The head of the 3 ← 0 band of ¹⁵N⁷⁹Br

For the ³Σ⁻ state of ¹⁵N⁷⁹Br, with electron spin ignored, let ρ = r/(1.794 Å) > 0 be the scaled bond length and z = 1 − 1/ρ. At rotational quantum number J, in cm⁻¹,

H_J = 0.4156(−d²/dρ² + J(J + 1)/ρ²) + V, V = 266400z² − 341000z³ − 319000z⁴ − 869000z⁵ + 9600000z⁶.

The constant B = 0.4156 belongs to the reduced mass 12.604 u. V was fitted to CCSD(T)/def2-TZVPP energies from 1.57 to 2.16 Å (rms error 5 cm⁻¹ about its unrounded minimum) and made to keep a single well outside that range; the rounded numbers define H_J.

Its eigenvalues are E(v, J), v = 0, 1, …. The R branch has lines R(J) = E(3, J + 1) − E(0, J). Find a J at which they stop rising and turn back, and prove it. All claims are about this model, not about experiment.

Bounds, including derived ones, are rounded outwards (lower ones down, upper ones up). Widths come from the rounded bounds, not all of which are printed.

An uncertified grid solution has rotational constants B₀ = 0.41381 and B₃ = 0.40278. With m = J + 1 the lines are then near 1938.50 + 0.81659m − 0.01103m², highest at J ≈ 36.0. The centrifugal term −4Dm³, with D = 0.4156²/266400 = 6.48×10⁻⁷, moves this to 35.55, and the grid's own lines peak at J = 35. A proof needs opposite signs for

R(35) − R(34) = E(3, 36) − E(3, 35) − E(0, 35) + E(0, 34),
R(36) − R(35) = E(3, 37) − E(3, 36) − E(0, 36) + E(0, 35).

Upper bounds alone decide neither. Sharp lower bounds up to v = 3 need a rough one on v = 4. Sturm's theorem gives V ≥ 189000(z − 0.003)² − 6 on z < 1. This Kratzer potential has the exact levels 189000·0.997²·(1 − g/n²) − 6, with g = 189000/0.4156 = 454764.196 and n = v + ½ + √(g + (J + ½)²). Hence E(4, 34) ≥ 2957.1 (n = 679.743990), E(4, 35) ≥ 2985.3 (n = 679.795821), E(4, 36) ≥ 3014.3 (n = 679.849129) and E(4, 37) ≥ 3044.1 (n = 679.903913).

At J = 36, the 4 functions ρ^(782.6 + k) exp(−773ρ), k = 0, 1, 2, 3, have Ritz values θ = 881.501, 1532.844, 2174.692, 2807.231, rounded up. The residuals (H − θᵢ)φᵢ of the Ritz vectors have the Gram matrix

G ≈ [33.6722, −158.428, 16.2079, 20.7022; −158.428, 767.827, −272.450, 65.0524; 16.2079, −272.450, 1948.63, −652.861; 20.7022, 65.0524, −652.861, 3765.43].

The distances to 3014.3 are d = 2132.80, 1481.46, 839.609, 207.070. Lehmann's lower bounds are the eigenvalues of the matrix form of Temple's formula,

θᵢδᵢⱼ − Gᵢⱼ/√(dᵢdⱼ) ≈ [881.484, 0.089, −0.012, −0.031; 0.089, 1532.325, 0.244, −0.117; −0.012, 0.244, 2172.371, 1.566; −0.031, −0.117, 1.566, 2789.046],

namely E(0, 36) ≥ 881.484, E(1, 36) ≥ 1532.324, E(2, 36) ≥ 2172.366 and E(3, 36) ≥ 2789.049.

The table's first two rows take their upper bounds from ρ^782.6 to ρ^785.6, times exp(−773ρ), and each later row adds one power at either end. Widths of enclosures are relative to 2B = 0.8312, the spacing of lines near the band's origin. Bounds that are not printed are kept to 7 decimals. Lehmann's times leave out optimizing the Kratzer potential and the exponents.

lower bounds | width of E(0, 36) | width of E(3, 36) | R(35) − R(34) | R(36) − R(35) | time
Kratzer | 7420% | 40700% | [−400, 400] | [−400, 400] | 300 ms
Lehmann, 4 functions | 2.0% | 2190% | [−19, 19] | [−19, 19] | 30 ms
Lehmann, 6 functions | 0.0072% | 2110% | [−18, 18] | [−18, 18] | 30 ms
Lehmann, 8 functions | 2.4×10⁻⁵% | 6.7% | [−0.04, 0.08] | [−0.06, 0.06] | 30 ms
Lehmann, 10 functions | 1.2×10⁻⁵% | 0.30% | [0.0183, 0.0232] | [−0.0048, 0.0005] | 40 ms
Lehmann, 12 functions | 1.2×10⁻⁵% | 0.010% | [0.02072, 0.02090] | [−0.00216, −0.00198] | 40 ms
Lehmann, 14 functions | 1.2×10⁻⁵% | 0.00011% | [0.0208138, 0.0208157] | [−0.0020719, −0.0020699] | 60 ms

Both signs are first decided with 12 functions. The last row gives

J | E(0, J) | E(3, J + 1) | R(J)
34 | [822.9597897, 822.9597898] | [2776.3943858, 2776.3943866] | [1953.4345960, 1953.4345969]
35 | [851.8146449, 851.8146450] | [2805.2700557, 2805.2700566] | [1953.4554107, 1953.4554117]
36 | [881.4872493, 881.4872494] | [2834.9405892, 2834.9405901] | [1953.4533398, 1953.4533408]

So the R branch of ¹⁵N⁷⁹Br turns back at J = 35, about 15.0 cm⁻¹ above the band's origin. The rigid estimate 36.0 is 1 line too late, and the corrected one, 35.55, is 1 line too late.

Gaps and ratios use the printed bounds unless stated. Intermediate decimals and uncertified values are each rounded from full precision, but the formula for the lines and both estimates of J use the printed constants.